Cluster expansion of a lattice gas on the chain: how to share the energy among clusters

The infinite chain has a site at every integer x, and R is the distance between two sites. Each site has an occupation n = 0 or 1, and H = Σ V nᵢnⱼ + Σ W nᵢnⱼnₖ + Σ Y nᵢnⱼnₖnₗ − Σ μ nᵢ, counting each pair once, with couplings labelled by symmetry class. W acts on every image of the straight row 0, 1, 2 (1 per site). Y acts on every image of the straight row −1, 0, 1, 2 (1 per site).

class | R² | example | pairs per site
1 | 1 | 0 to 1 | 1
2 | 4 | 0 to 2 | 1

Bound the ground-state energy per site, E₀, for (V₁, V₂, W, Y, μ) = (3, 1, −1, 1, 6), (4, 1, 1, 1, 5) and (3, 1, 1, −1, 1).

Lower bounds given as decimals are rounded down. Gaps come from the printed bounds.

With spatial averages θ = ⟨n⟩, P = ⟨nᵢnⱼ⟩, T = ⟨nᵢnⱼnₖ⟩ and U = ⟨nᵢnⱼnₖnₗ⟩, the energy per site is E = V₁P₁ + V₂P₂ + WT + YU − μθ. If a cluster's energy ε averages to E over its symmetry images, then E₀ ≥ min ε. Equal shares divide each coefficient by the number of such terms in the cluster. Optimized shares, from a linear program, move weight between terms that are congruent under the lattice's symmetries. Consistent marginals also allow differences of congruent products that are not in H, which average to zero too. Every bound is checked exactly on all states. The clusters need not be nested, and a site's letter also stands for its value.

sites | cluster | terms in θ, P₁, P₂, T, U | states up to symmetry
4 | a at −1, b at 0, c at 1, d at 2 | 4, 3, 2, 2, 1 | 10
5 | a at −1, b at 0, c at 1, d at 2, e at 3 | 5, 4, 3, 3, 2 | 20
7 | a at −2, b at −1, c at 0, d at 1, e at 2, f at 3, g at 4 | 7, 6, 5, 5, 4 | 72
9 | a at −3, b at −2, c at −1, d at 0, e at 1, f at 2, g at 3, k at 4, l at 5 | 9, 8, 7, 7, 6 | 272
11 | a at −4, b at −3, c at −2, d at −1, e at 0, f at 1, g at 2, k at 3, l at 4, m at 5, o at 6 | 11, 10, 9, 9, 8 | 1056

The 4-site cluster can be checked by hand. The table below lists its states up to symmetry, with their sums of the terms in θ, P₁, P₂, T, U, and their energies.
For (3, 1, −1, 1, 6), equal shares for (θ, P₁, P₂, T, U) are (−3/2, 1, 1/2, −1/2, 1), which gives ε₁ ≥ −3. Adding (1/4)(a + d) − (1/4)(b + c), which averages to 0, gives ε₁′ ≥ −11/4.
For (4, 1, 1, 1, 5), equal shares are (−5/4, 4/3, 1/2, 1/2, 1), which gives ε₂ ≥ −5/2. Adding (1/4)(a + d) − (1/4)(b + c), which averages to 0, gives ε₂′ ≥ −2.
For (3, 1, 1, −1, 1), equal shares are (−1/4, 1, 1/2, 1/2, −1), which gives ε₃ ≥ −1/2. Adding (1/12)(a + d) − (1/12)(b + c), which averages to 0, gives ε₃′ ≥ −1/3.

abcd | sums of its terms | 2ε₁ | 4ε₁′ | 12ε₂ | 6ε₂′ | 4ε₃ | 6ε₃′
0000 | 0, 0, 0, 0, 0 | 0 | 0 | 0 | 0 | 0 | 0
0001 | 1, 0, 0, 0, 0 | −3 | −5 | −15 | −6 | −1 | −1
0010 | 1, 0, 0, 0, 0 | −3 | −7 | −15 | −9 | −1 | −2
0011 | 2, 1, 0, 0, 0 | −4 | −8 | −14 | −7 | 2 | 3
0101 | 2, 0, 1, 0, 0 | −5 | −10 | −24 | −12 | 0 | 0
0110 | 2, 1, 0, 0, 0 | −4 | −10 | −14 | −10 | 2 | 2
0111 | 3, 2, 1, 1, 0 | −5 | −11 | −1 | −2 | 9 | 13
1001 | 2, 0, 0, 0, 0 | −6 | −10 | −30 | −12 | −2 | −2
1011 | 3, 1, 1, 0, 0 | −6 | −11 | −23 | −10 | 3 | 5
1111 | 4, 3, 2, 2, 1 | −4 | −8 | 24 | 12 | 12 | 18

For (3, 1, −1, 1, 6), take vacancies only where x ≡ 0 mod 4 (4-site cell). Its moments (θ, P₁, P₂, T, U) are (3/4, 1/2, 1/2, 1/4, 0), so E₀ ≤ −11/4. The table gives a lowest state of each cluster under equal shares, and its lower bounds. Gaps, in brackets, are relative to the ordering energy (a uniformly random configuration’s energy minus this one’s), −33/16 + 11/4 = 11/16. Consistent marginals gain nothing over optimized shares on these clusters.

sites | lowest state | equal | optimized
4 | 1001 | −3 (36%) | −11/4
5 | 10111 | −89/30 (32%) | −11/4
7 | 1110111 | −103/35 (28%) | −11/4
9 | 101110111 | −121/42 (19%) | −11/4
11 | 11101110111 | −2.887 (20%) | −11/4

So E₀ = −11/4. On 4 sites equal shares pick 1001, which, averaged over the cluster's symmetries, gives ⟨b⟩ = 0 but ⟨a⟩ = 1, although these are congruent.

For (4, 1, 1, 1, 5), take particles only where x ≡ 0 mod 2 (2-site cell). Its moments are (1/2, 0, 1/2, 0, 0), so E₀ ≤ −2. Gaps, in brackets, are relative to the ordering energy, −17/16 + 2 = 15/16. Consistent marginals gain nothing over optimized shares on these clusters.

sites | lowest state | equal | optimized
4 | 1001 | −5/2 (53%) | −2
5 | 10101 | −7/3 (36%) | −2
7 | 1010101 | −79/35 (27%) | −2
9 | 101010101 | −139/63 (22%) | −2
11 | 10101010101 | −215/99 (18%) | −2

So E₀ = −2.

For (3, 1, 1, −1, 1), take particles only where x ≡ 0 mod 3 (3-site cell). Its moments are (1/3, 0, 0, 0, 0), so E₀ ≤ −1/3. Gaps, in brackets, are relative to the ordering energy, 9/16 + 1/3 = 43/48. Consistent marginals gain nothing over optimized shares on these clusters. An entry “same” repeats the bound to its left.

sites | lowest state | equal | optimized
4 | 1001 | −1/2 (19%) | −1/3
5 | 01001 | −2/5 (7.4%) | −1/3
7 | 1001001 | −3/7 (11%) | −1/3
9 | 001001001 | −1/3 | same
11 | 01001001001 | −4/11 (3.4%) | −1/3

So E₀ = −1/3.

The linear programs for the two largest clusters took 0.1 s on 9 sites and 0.9 s on 11 sites.